Testing a bound from the variance for a Coulomb-plus-quadratic potential in three dimensions

(a) A particle in three dimensions has H = −∇² + V with V = r²/20 − 16/r (ħ²/2m = 1). E₀ is its lowest energy. The ground state has no node, so work among radial states. Here ∇²ψ = ψ″ + 2ψ′/r, with weight r². The state ψ = φ = e^(−r/4) has mean energy η and variance σ². Let C = η − σ. Prove or refute the claim E₀ ≥ C.
(b) A particle in three dimensions has H = −∇² + V with V = r²/2 − 16/r (ħ²/2m = 1). The state ψ = φ = e^(−r/2) has mean energy η and variance σ². The rest is as in (a).
(c) A particle in three dimensions has H = −∇² + V with V = r² − 16/r (ħ²/2m = 1). The state ψ = φ = e^(−r) has mean energy η and variance σ². The rest is as in (a).

Bounds are rounded outwards (lower ones down, upper ones up), energy variances are rounded up, and in the proof C is rounded towards E₀. Gaps and percentages come from the rounded numbers as printed.

(a) For ψ = φ = e^(−r/4), (H + 1/16)ψ = (r²/20 − 31/(2r))φ. Averaging over the normalized φ², ⟨rⁿ⁺¹⟩/⟨rⁿ⟩ = 2(n + 3), so ⟨1/r²⟩ = 1/8, ⟨1/r⟩ = 1/4, ⟨r⟩ = 6, ⟨r²⟩ = 48 and ⟨r⁴⟩ = 5760. Then
  (ψ, (H + 1/16)ψ) = ⟨r²/20 − 31/(2r)⟩ = 12/5 − 31/8 = −59/40
  ‖(H + 1/16)ψ‖² = ⟨r⁴/400 − 31r/20 + 961/(4r²)⟩ = 72/5 − 93/10 + 961/32 = 5621/160
so η = −1/16 − 59/40 = −123/80 and σ² = 5621/160 − (59/40)² < 33. Exactly, σ² = 52729/1600, so C = −123/80 − √(52729/1600) > −7.27820. Some point of the spectrum lies within σ of η, but it need not be the lowest.

The state ψ = e^(−ar) has ⟨rⁿ⁺¹⟩/⟨rⁿ⟩ = (n + 3)/(2a), and kinetic energy a². So ⟨H⟩ = a² + 3/(20a²) − 16a, which has a minimum near a = 8.00, and a = 8 gives E₀ ≤ 64 + 3/1280 − 128 = −81917/1280 < −63.99765. That is less than C, so the claim is false.

A valid lower bound. For real W(r), integrating ‖ψ′ + Wψ‖² by parts gives H = A†A + U, with A = d/dr + W and U = V + div W − W², where div W = W′ + 2W/r (it is enough to treat ψ that vanish near r = 0). As A†A ≥ 0, E₀ ≥ inf U, and a number lies under U if the difference can be written with no negative term. With W = a, U = r²/20 − a² + (2a − 16)/r, and inf U is largest near a = 8.00. For W = 8,
  div W = 16/r and W² = 64
  U = r²/20 − 64
  U + 64 = r²/20 ≥ 0
so E₀ ≥ −64.

So −64.00000 ≤ E₀ ≤ −63.99765, a gap of 0.0037% of the kinetic energy (64.0). Numerically (uncertified) E₀ ≈ −63.997656. On the same scale the lower bound misses it by 0.0037%, and the upper by under 0.0001%. C ≈ −7.278199 lies above the numerical E₀ by 89% of that scale. The next level in this sector is near −16.0, against η ≈ −1.54.

(b) For ψ = φ = e^(−r/2), (H + 1/4)ψ = (r²/2 − 15/r)φ. Averaging over the normalized φ², ⟨rⁿ⁺¹⟩/⟨rⁿ⟩ = n + 3, so ⟨1/r²⟩ = 1/2, ⟨1/r⟩ = 1/2, ⟨r⟩ = 3, ⟨r²⟩ = 12 and ⟨r⁴⟩ = 360. Then
  (ψ, (H + 1/4)ψ) = ⟨r²/2 − 15/r⟩ = 6 − 15/2 = −3/2
  ‖(H + 1/4)ψ‖² = ⟨r⁴/4 − 15r + 225/r²⟩ = 90 − 45 + 225/2 = 315/2
so η = −1/4 − 3/2 = −7/4 and σ² = 315/2 − (3/2)² = 621/4. So C = −7/4 − √(621/4) = −7/4 − 3√69/2 > −14.2100.

The state ψ = e^(−ar) has ⟨rⁿ⁺¹⟩/⟨rⁿ⟩ = (n + 3)/(2a), and kinetic energy a². So ⟨H⟩ = a² + 3/(2a²) − 16a, which has a minimum near a = 8.00, and a = 8 gives E₀ ≤ 64 + 3/128 − 128 = −8189/128 < −63.9765. That is less than C, so the claim is false.

A valid lower bound. With W = br + a, U = (1/2 − b²)r² − 2abr + 3b − a² + (2a − 16)/r, and inf U is largest near a = 8.00 and b = 0.0117. For W = r/100 + 8,
  div W = 3/100 + 16/r and W² = r²/10000 + 4r/25 + 64
  U = 4999r²/10000 − 4r/25 − 6397/100
  U + 3839/60 = 4999r²/10000 − 4r/25 + 1/75 = (12/25)(r − 1/6)² + 199r²/10000 ≥ 0
so E₀ ≥ −3839/60 > −63.9834.

So −63.9834 ≤ E₀ ≤ −63.9765, a gap of 0.011% of the kinetic energy (64.0). Numerically (uncertified) E₀ ≈ −63.97658. On the same scale the lower bound misses it by 0.011%, and the upper by 0.00013%. C ≈ −14.20994 lies above the numerical E₀ by 78% of that scale. The next level in this sector is near −15.7, against η ≈ −1.75.

(c) For ψ = φ = e^(−r), (H + 1)ψ = (r² − 14/r)φ. Averaging over the normalized φ², ⟨rⁿ⁺¹⟩/⟨rⁿ⟩ = (n + 3)/2, so ⟨1/r²⟩ = 2, ⟨1/r⟩ = 1, ⟨r⟩ = 3/2, ⟨r²⟩ = 3 and ⟨r⁴⟩ = 45/2. Then
  (ψ, (H + 1)ψ) = ⟨r² − 14/r⟩ = 3 − 14 = −11
  ‖(H + 1)ψ‖² = ⟨r⁴ − 28r + 196/r²⟩ = 45/2 − 42 + 392 = 745/2
so η = −1 − 11 = −12 and σ² = 745/2 − 11² = 503/2. So C = −12 − √(503/2) = −12 − √1006/2 > −27.8588.

The state ψ = e^(−ar) has ⟨rⁿ⁺¹⟩/⟨rⁿ⟩ = (n + 3)/(2a), and kinetic energy a². So ⟨H⟩ = a² + 3/a² − 16a, which has a minimum near a = 8.01, and a = 8 gives E₀ ≤ 64 + 3/64 − 128 = −4093/64 < −63.9531. That is less than C, so the claim is false.

A valid lower bound. With W = br + a, U = (1 − b²)r² − 2abr + 3b − a² + (2a − 16)/r, and inf U is largest near a = 8.00 and b = 0.0234. For W = r/40 + 8,
  div W = 3/40 + 16/r and W² = r²/1600 + 2r/5 + 64
  U = 1599r²/1600 − 2r/5 − 2557/40
  U + 1919/30 = 1599r²/1600 − 2r/5 + 1/24 = (24/25)(r − 5/24)² + 63r²/1600 ≥ 0
so E₀ ≥ −1919/30 > −63.9667.

So −63.9667 ≤ E₀ ≤ −63.9531, a gap of 0.021% of the kinetic energy (64.1). Numerically (uncertified) E₀ ≈ −63.95319. On the same scale the lower bound misses it by 0.021%, and the upper by 0.00014%. C ≈ −27.85875 lies above the numerical E₀ by 56% of that scale. The next level in this sector is near −15.4, against η ≈ −12.0.